Sum-rule bounds on the polarizability of krypton difluoride

Krypton difluoride, KrF₂, is linear, in the order F–Kr–F along z. It has F–Kr = 1.91 Å. Ĥ is the Coulomb Hamiltonian of 10 electrons (44 more are frozen) in 10 orbitals: 2πg⁴ 4πu⁴ 8σg² of Hartree–Fock (RHF) in aug-cc-pVDZ, and the 5 virtual combinations spanning their coupled response to an electric field along z. Its rounded integrals define a finite-basis problem, not the continuum one. Energies are in Eh, with totals counted from E(RHF) = −2950.612 Eh. The Fock levels are 2πg −0.648 (100% on F), 4πu −0.580 (55% on F), 8σg −0.540 (97% on F), v₁ −0.006 (56% on Kr), v₂ 0.615 and v₃ 0.689. Percentages are uncertified weights of orbitals on sets of like atoms and, below, of vectors in excitations i → a of the RHF determinant (only the largest are listed).

ψ is the lowest of 2584 ¹Ag states (in D₂h). An excited state n, at ω above it, has strength s = |⟨n|Z|ψ⟩|², where Z sums the electrons' coordinates. Bound α_zz = 2Σs/ω in atomic units, from the sums m_k = Σsωᵏ, which are expectation values in ψ, and a sharp floor under ω. Bounds are rounded outwards. Widths are taken from the printed bounds; other table entries, intermediate steps and diagnostics use unrounded values.

Z takes ψ into 2484 excited ¹B₁u states, as 81% 8σg → v₁ and 14% 4πu → v₃. The lowest (95% 8σg → v₁) has ω ≥ Δ = 0.399. Both ψ and Δ come from an untimed diagonalization, and are then verified. The sums are m₀ = 8.63699, m₁ = 4.08536, m₂ = 2.33080 and m₃ = 1.76344. Putting every ω at Δ gives Unsöld's α_zz ≤ 2m₀/Δ = 17.274/0.399 ≈ 43.3. The mean is a₁ = m₁/m₀ = 0.47301, so by convexity α_zz ≥ 17.274/0.47301 ≈ 36.5. With the variance b₁² = m₂/m₀ − a₁² ≈ 0.04613, the worst case is a 2×2 matrix with elements a₁, b₁ and a* that has one level at Δ. That needs a* = 0.399 + 0.04613/(0.47301 − 0.399) ≈ 1.022, so α_zz ≤ 17.274/(0.47301 − 0.04613/1.022) ≈ 40.4. From m₃ the true element is a₂ ≈ 1.186, and 17.274/(0.47301 − 0.04613/1.186) ≈ 39.79 is a lower bound again. In general the sums through m_2k fix k Lanczos steps, and α_zz = 2m₀/(a₁ − b₁²/(a₂ − b₂²/…)). As the derivatives of 1/ω alternate in sign, this is too low when cut off after a_k (Gauss), and too high when closed by the a* that puts a pole at Δ (Radau):
k | a_k | b_k | a* | α_zz ≥ | ≤ | width/middle
1 | 0.4730 | 0.2148 | 1.022 | 36.5 | 40.4 | 10%
2 | 1.186 | 0.5424 | 2.195 | 39.79 | 40.26 | 1.2%
3 | 2.504 | 0.7737 | 2.342 | 40.187 | 40.239 | 0.13%
4 | 3.247 | 1.138 | 1.831 | 40.222 | 40.234 | 0.030%

The 4 steps take 27 ms. At k = 2, Gauss puts the rounded strengths 8.018 at 0.413 and 0.619 at 1.246, and Radau 7.646 at 0.399, 0.974 at 1.020 and 0.017 at 2.435. The uncertified spectrum's main lines are 7.65 at 0.399 (95% 8σg → v₁), 0.527 at 0.970 (58% 4πu → v₃) and 0.396 at 1.050 (57% 2πg → v₂). Radau's pole at Δ gives 95% of its bound, and the real level 95% of α_zz. The upper side has 4.6% of the unrounded slack. The oscillator strengths sum to 2m₁ = 8.17, against 10 active electrons.

For comparison, coupled Hartree–Fock with all electrons and all of aug-cc-pVDZ gives α_zz = 59.2 (uncertified). At a frequency ν < 0.399, 2/ω becomes 1/(ω − ν) + 1/(ω + ν). At k = 4, the ν² coefficient of α_zz lies in [241.64, 242.21], and α_zz(ν) in:
ν | k = 1 | k = 2 | k = 4
0.12 | [39.0, 44.3] | [43.37, 44.09] | [44.044, 44.066]
0.24 | [49.1, 62.4] | [59.5, 62.1] | [61.92, 62.04]
0.36 | [86.7, 210.1] | [161, 209] | [204.5, 208.0]